Choosing moments to bound the energy of a ring of 11 sites with bonds to first and second neighbours in the Hubbard model

The 11 sites have one orbital each, and the 22 bonds are 1–2–…–11, 1–3, 1–10, 1–11, 2–4, 2–11, 3–5, 4–6, 5–7, 6–8, 7–9, 8–10 and 9–11. The Hamiltonian is H = −Σ tᵢⱼhᵢⱼ + U Σ nᵢ↑nᵢ↓, where hᵢⱼ = Σσ (c†ᵢσ cⱼσ + h.c.) hops along a bond. The hopping tᵢⱼ is 2 on 1–3, 1–10, 2–4, 2–11, 3–5, 4–6, 5–7, 6–8, 7–9, 8–10 and 9–11, and 1 on the other bonds, with U = 3.

E₀ is the lowest energy of this finite lattice model with 10 electrons. Which of 10 families of constraints raise a lower bound on it most?

Bounds are rounded outwards (lower ones down, upper ones up), and in the table of candidates, shares between 1.5% and 2% are rounded down. Unless stated otherwise, gaps and percentages come from the printed numbers.

The one-electron levels are −6, −3.344 (twice), −1.446 (twice), 1.789 (twice), 1.879 (twice) and 4.123 (twice), so 10 free electrons close a shell below a gap of 3.235, at a total of −31.16. With the interaction, the best determinant found gives E₀ ≤ −24.3425, and a Lanczos vector of spin 0 over 213,444 determinants gives E₀ ≤ −25.0830. Their difference, 0.7405, serves as the correlation energy.

A ground state makes the matrix ⟨A†B⟩ positive semidefinite for A, B in any list of operators, and has ⟨A†(Σnᵢ − 10)⟩ = 0, so the least ⟨H⟩ under these conditions is a lower bound. The first list has 1, cᵢσ, nᵢ, nᵢ↑nᵢ↓, cᵢ↑cᵢ↓, the spins Sᵢ and their adjoints. Averaging over spin rotations and the 22 permutations of the sites that preserve H leaves 32 unknown moments, and the bound is −31.1608, which up to rounding is no better than dropping the interaction. No state has the optimal moments found. They make site 1 empty, single and double with probabilities p₀ = 0.091, p₁ = 0.909 and p₂ = 0.000, for which Cauchy–Schwarz limits √(⟨h₁₂⟩² + ⟨h₁₃⟩² + ⟨h₁,₁₀⟩² + ⟨h₁,₁₁⟩²) to √(8p₁)(√p₀ + √p₂) = 0.81, yet they have √(0.278² + 1.278² + 1.278² + 0.278²) = 1.85.

At site 1 the equations of motion are
  [c₁↑, H] = −c₂↑ − 2c₃↑ − 2c₁₀↑ − c₁₁↑ + 3n₁↓c₁↑,
  [n₁↓c₁↑, H] = 3n₁↓c₁↑ − (n₁↓c₂↑ − S⁻₁c₂↓ + c†₂↓c₁↑c₁↓) − 2(n₁↓c₃↑ − S⁻₁c₃↓ + c†₃↓c₁↑c₁↓) − 2(n₁↓c₁₀↑ − S⁻₁c₁₀↓ + c†₁₀↓c₁↑c₁↓) − (n₁↓c₁₁↑ − S⁻₁c₁₁↓ + c†₁₁↓c₁↑c₁↓).
They suggest some of these 10 candidates, each taken together with adjoints, spin-rotated images and i ↔ j:
- Hubbard operators: nᵢ↓cᵢ↑ on the 11 sites
- bond hops: c†ᵢσ cⱼσ′ on the 22 bonds
- bond pairs: cᵢσ cⱼσ′ on the 22 bonds
- spin-dressed electrons: Sᶻᵢcⱼ↑ + S⁻ᵢcⱼ↓ on the 22 bonds
- pair-dressed holes: c†ⱼ↓cᵢ↑cᵢ↓ on the 22 bonds
- electron triples: cᵢ↑cᵢ↓cⱼ↑ on the 22 bonds
- spin twists: Sᵢ×Sⱼ on the 22 bonds
- distant spin dressings: Sᶻᵢcₖ↑ + S⁻ᵢcₖ↓ on the 22 pairs i, k two bonds apart
- two-site density matrices: ρ ⪰ 0 on the 22 bonds
- three-site density matrices: ρ ⪰ 0 on the 44 connected triples

Each round tries every candidate left. The table gives the share of the remaining gap that it closes, and the best is kept. A row ends when its family is kept. We stop after six rounds. Figures for sets whose bounds aren't printed use unrounded values.

candidate | round 1 | round 2 | round 3 | round 4 | round 5 | round 6
Hubbard operators | 92%
bond hops | 77% | 0% | 1.8% | 1% | 15% | 13%
bond pairs | 31% | 0% | 0% | 0% | 15% | 4%
spin-dressed electrons | 0% | 59%
pair-dressed holes | 49% | 8% | 6% | 7% | 28%
electron triples | 0% | 0% | 0% | 0% | 1% | 0.2%
spin twists | 0% | 0% | 0.5% | 0% | 0% | 0%
distant spin dressings | 0% | 20% | 35%
two-site density matrices | 29% | 0% | 0% | 0.2% | 0% | 0%
three-site density matrices | 69% | 13% | 6% | 7%

round | added | moments | largest block | seconds for the kept set | E₀ ≥ | gap/correlation energy
1 | Hubbard operators | 42 | 12 | 0.04 | −25.5495 | 63%
2 | spin-dressed electrons | 125 | 34 | 0.2 | −25.2761 | 26%
3 | distant spin dressings | 273 | 56 | 0.5 | −25.2084 | 17%
4 | three-site density matrices | 392 | 56 | 0.7 | −25.1992 | 16%
5 | pair-dressed holes | 556 | 78 | 2.1 | −25.1665 | 11%
6 | bond hops | 612 | 78 | 2.1 | −25.1554 | 9.8%

The spin-dressed electrons work together with the Hubbard operators: they raise the bound by under 0.001 in round 1, but by 0.2734 in round 2. Once the Hubbard operators are in, the gain from bond hops falls from 4.690 to under 0.001. Leaving one family out of the final set multiplies its gap by 5.0 (Hubbard operators), 2.7 (spin-dressed electrons), 1.76 (distant spin dressings), 1.28 (three-site density matrices), 1.37 (pair-dressed holes) and 1.15 (bond hops).

Here are some uncertified moments of the optima found, beside the symmetry-averaged trial state's. Spin correlations are left out where the energy needn't fix them yet.

moment | round 1 | round 2 | round 6 | trial state
⟨n₁↑n₁↓⟩ | 0.137 | 0.152 | 0.157 | 0.162
⟨h₁₂⟩ | 0.304 | 0.285 | 0.283 | 0.278
⟨h₁₃⟩ | 1.214 | 1.234 | 1.238 | 1.244
⟨S₁·S₂⟩ | – | −0.015 | −0.009 | −0.007
⟨S₁·S₃⟩ | – | −0.202 | −0.199 | −0.195

With the multipliers checked in interval arithmetic, the families kept give −25.1554 ≤ E₀ ≤ −25.0830. For other values of U, here is the bracket with the first list and Hubbard operators, and the share of it that one more family closes.

U | −8 | −2 | 1 | 2 | 4 | 8 | 16
E₀ ≤ | −54.883 | −36.043 | −28.971 | −26.946 | −23.379 | −18.051 | −12.560
E₀ ≥ | −56.990 | −36.269 | −29.029 | −27.166 | −24.149 | −20.117 | −15.957
bond hops | 0% | 0% | 0% | 0% | 0% | 0% | 0%
bond pairs | 0% | 0% | 0% | 0% | 0% | 0% | 0%
spin-dressed electrons | 20% | 44% | 56% | 58% | 59% | 56% | 53%
pair-dressed holes | 13% | 14% | 11% | 10% | 7% | 4% | 2%
electron triples | 0% | 0% | 0% | 0% | 0% | 0% | 0%
spin twists | 0% | 0% | 0% | 0% | 0% | 0% | 0%
distant spin dressings | 5% | 13% | 18% | 19% | 21% | 24% | 29%
two-site density matrices | 0% | 0% | 0% | 0% | 0% | 0% | 13%
three-site density matrices | 0% | 3% | 10% | 12% | 13% | 14% | 22%